Random springs in a harmonic diamond lattice: the zero-point energy

Atoms of mass 1 on an infinite diamond lattice move in three dimensions. A spring along the unit vector d costs ½K(d·(x_i − x_j))², with K = 4 to first neighbours (2 springs per atom) and K = 1 to second neighbours (6 springs per atom). Independently, with probability 1/2, each spring has its stiffness multiplied by 1/4.
Bound the quantum ground-state energy per atom, e, with ħ = 1.

Bounds and ranges, including those in percent, are rounded outwards (lower ends down, upper ends up). Gaps and other percentages come from the printed bounds.

Let ξ = 1 or 1/4 be the factor on a spring's stiffness, so that ξ_k = ⟨ξᵏ⟩ = 5/8, 17/32, 65/128, 257/512. With D the force-constant matrix in mass-weighted coordinates, e = ½ tr √D per atom. This is 4.3529 to 4.3541 if every ξ = 1, and 2.1764 to 2.1771 if every ξ = 1/4. It is jointly concave in the ξ's and, as a trace norm, jointly convex in their square roots. By Jensen's inequality, the uniform crystal with ξ = 5/8 gives e ≤ 3.443, and that with ξ = 9/16 = ⟨√ξ⟩² gives e ≥ 3.264. The latter is also the energy of two pure domains, up to rounding.

At most μ₀ = 3 modes per atom can have ω > 0. The moments μ_k = tr Dᵏ per atom are sums over closed walks on the springs. Staying on one has the weight K(1/m_i + 1/m_j), and stepping to another at the same atom ±K/m times the cosine of their angle. Using one spring j times brings a factor ξ_j:
μ₁ = 28ξ₁ = 35/2
μ₂ = 152ξ₂ + (556/3)ξ₁² = 7351/48
μ₃ = 1072ξ₃ + 2648ξ₁ξ₂ + (6526/9)ξ₁³ = 3687835/2304
μ₄ = 8288ξ₄ + (70336/3)ξ₁ξ₃ + (202822/27)ξ₂² + (564628/27)ξ₁²ξ₂ + (20789/27)ξ₁⁴ ≈ 18178.56

Now 2e sums ω over the modes, and μ_k sums ω²ᵏ. By Hölder's inequality, e ≤ ½√(μ₀μ₁) ≤ 3.623 and e ≥ ½√(μ₁³/μ₂) ≥ 2.957. Polynomials that are nonnegative for ω ≥ 0 and have no odd power beyond ω, summed over the modes, do better:
(ω − 1.5)²(ω − 3.5)²(ω² + 10ω + 30.25) = ω⁶ − 34.25ω⁴ + 576.4375ω² − 1312.5ω + 833.765625 ≥ 0, so 2625e ≤ 833.765625μ₀ + 576.4375μ₁ − 34.25μ₂ + μ₃, or e ≤ 3.408.
ω(ω − 3)⁴(ω³ + 12ω² + 52.2ω + 86.4) = ω⁸ − 37.8ω⁶ + 567ω⁴ − 5103ω² + 6998.4ω ≥ 0, so 13996.8e ≥ 5103μ₁ − 567μ₂ + 37.8μ₃ − μ₄, or e ≥ 3.200.

Such polynomials with n double roots need the moments up to μ_2n, and the best roots are Gauss nodes. The moments are exact, from an expansion in the fluctuations of ξ with the listed number of terms.
n | μ_2n/μ_(2n−1) | terms | e ≥ | e ≤ | gap/upper bound | seconds from n − 1 to n
2 | 11.4 | 12570 | 3.262 | 3.403 | 4.1% | 0.04
3 | 12.2 | 320766 | 3.324 | 3.377 | 1.6% | 1
In all, 3.324 ≤ e ≤ 3.377.

The random mixture lies 1.7% to 3.5% above two pure domains. At other probabilities, with n = 3 or the domains for the lower bound:
probability | μ₁ | μ₂ | e ≥ | e ≤ | excess over domains
0.1 | 25.9 | 296.33 | 4.143 | 4.178 | 0.1% to 1.1%
0.25 | 22.75 | 45835/192 | 3.850 | 3.891 | 1.0% to 2.2%
0.75 | 12.25 | 15475/192 | 2.748 | 2.812 | 0.9% to 3.4%
0.9 | 9.1 | 43.326 | 2.394 (domains) | 2.443 | at most 2.1%